Three strictly correlated electrons in a dot of 11 squares

In the continuous plane, the density ρ is constant on unit squares, listed with their lowest corners: A (0,0) 0.4, B (1,0) 0.2, C (1,1) 0.3, D (2,1) 0.2, E (1,2) 0.4, F (2,2) 0.3, G (3,2) 0.2, H (4,2) 0.1, J (2,3) 0.4, K (3,3) 0.3, L (4,3) 0.2. Pairs at distance d repel with w = 1/d. V is the least mean repulsion of any plan, a joint distribution of the 3 positions with density ρ.

Bounds on V are rounded outwards (lower ones down, upper ones up). Gaps come from the printed numbers.

With ∫rρ = (6.9, 6.7) and ∫r²ρ = 39.00, the mean d² of a pair is at most (39.00 − 92.5/3) ≈ 8.17, which would need a fixed centre of mass. As w is falling and convex in d², V ≥ 1.049.

A plan on cell centres becomes a continuous one, with the same distances, when all particles slide together across their cells. This one gives V ≤ 1.334:
probability | cells | d² | repulsion, rounded
0.1 | ADJ | 5, 13, 4 | 0.447 + 0.277 + 0.500 = 1.224
0.1 | AEG | 5, 13, 4 | 0.447 + 0.277 + 0.500 = 1.224
0.1 | AFK | 8, 18, 2 | 0.354 + 0.236 + 0.707 = 1.297
0.1 | AFL | 8, 25, 5 | 0.354 + 0.200 + 0.447 = 1.001
0.1 | BEJ | 4, 10, 2 | 0.500 + 0.316 + 0.707 = 1.523
0.1 | BEK | 4, 13, 5 | 0.500 + 0.277 + 0.447 = 1.224
0.1 | CFL | 2, 13, 5 | 0.707 + 0.277 + 0.447 = 1.431
0.1 | CGJ | 5, 5, 2 | 0.447 + 0.447 + 0.707 = 1.601
0.1 | CHJ | 10, 5, 5 | 0.316 + 0.447 + 0.447 = 1.210
0.1 | DEK | 2, 5, 5 | 0.707 + 0.447 + 0.447 = 1.601

For a lower bound, take any plan and round each coordinate up or down at random, independently and without bias, to a mesh of spacing h. That adds a variance of h²/6 on average, so if w″ ≤ κ the repulsion rises by at most κh²/6 for each pair and axis, or κh² in all. Lowering 1/d to (3c² − d²)/(2c³) for d < c makes κ = 2/c³. Whatever the plan, each cell's weight goes equally to its corners, giving node occupations m. So for any potential u on the nodes, the rounded plan costs at least the mesh bound, Σmu + min(repulsion − Σu), minimized over all their configurations. For h = 1 and c = 2.5, with an optimal u rounded:
y = 0, x = 0, 1, 2: m = 0.1, 0.15, 0.05; u = 0.027, 0.107, 0.156
y = 1, x = 0, 1, 2, 3: m = 0.1, 0.225, 0.175, 0.05; u = 0.115, 0.27, 0.356, 0.277
y = 2, x = 1, 2, 3, 4, 5: m = 0.175, 0.3, 0.175, 0.075, 0.025; u = 0.356, 0.464, 0.415, 0.229, 0.08
y = 3, x = 1, 2, 3, 4, 5: m = 0.1, 0.275, 0.3, 0.2, 0.075; u = 0.277, 0.422, 0.405, 0.267, 0.078
y = 4, x = 2, 3, 4, 5: m = 0.1, 0.175, 0.125, 0.05; u = 0.26, 0.267, 0.152, 0
Rounded down, Σmu is 0.8844 and the minimum is 0.2261, with particles at (1, 1), (5, 2) and (2, 4).

Finer meshes, with upper bounds from sliding plans across cells of side h (the best of which stands for V in gap/V), give
h | nodes | c | mesh bound | κh², rounded up | V ≥ | V ≤ | gap/V | time
1 | 21 | 2.5 | 1.110 | 0.128 | 0.982 | 1.334 | 29% | 0.03 s
1/2 | 63 | 2.1 | 1.191 | 0.054 | 1.137 | 1.251 | 9.3% | 0.08 s
1/3 | 127 | 2 | 1.208 | 0.028 | 1.180 | 1.240 | 4.9% | 0.4 s
1/4 | 213 | 2 | 1.211 | 0.016 | 1.195 | 1.236 | 3.3% | 1 s
1/6 | 451 | 1.9 | 1.2213 | 0.0081 | 1.2132 | 1.2323 | 1.5% | 12 s

Averages over the finest plan (uncertified):
one electron in | the others' centre | nearest neighbour
A, around (0.5, 0.5) | (2.7, 2.8) | 2.4
B, around (1.5, 0.5) | (2.7, 2.9) | 2.3
C, around (1.5, 1.5) | (3.2, 2.9) | 2.0
D, around (2.5, 1.5) | (1.9, 2.6) | 1.9
E, around (1.5, 2.5) | (2.5, 1.9) | 1.9
F, around (2.5, 2.5) | (2.4, 2.3) | 2.0
G, around (3.5, 2.5) | (1.6, 2.0) | 2.0
H, around (4.5, 2.5) | (2.0, 2.4) | 2.3
J, around (2.5, 3.5) | (2.2, 1.7) | 1.9
K, around (3.5, 3.5) | (1.5, 1.5) | 2.1
L, around (4.5, 3.5) | (1.9, 2.0) | 2.3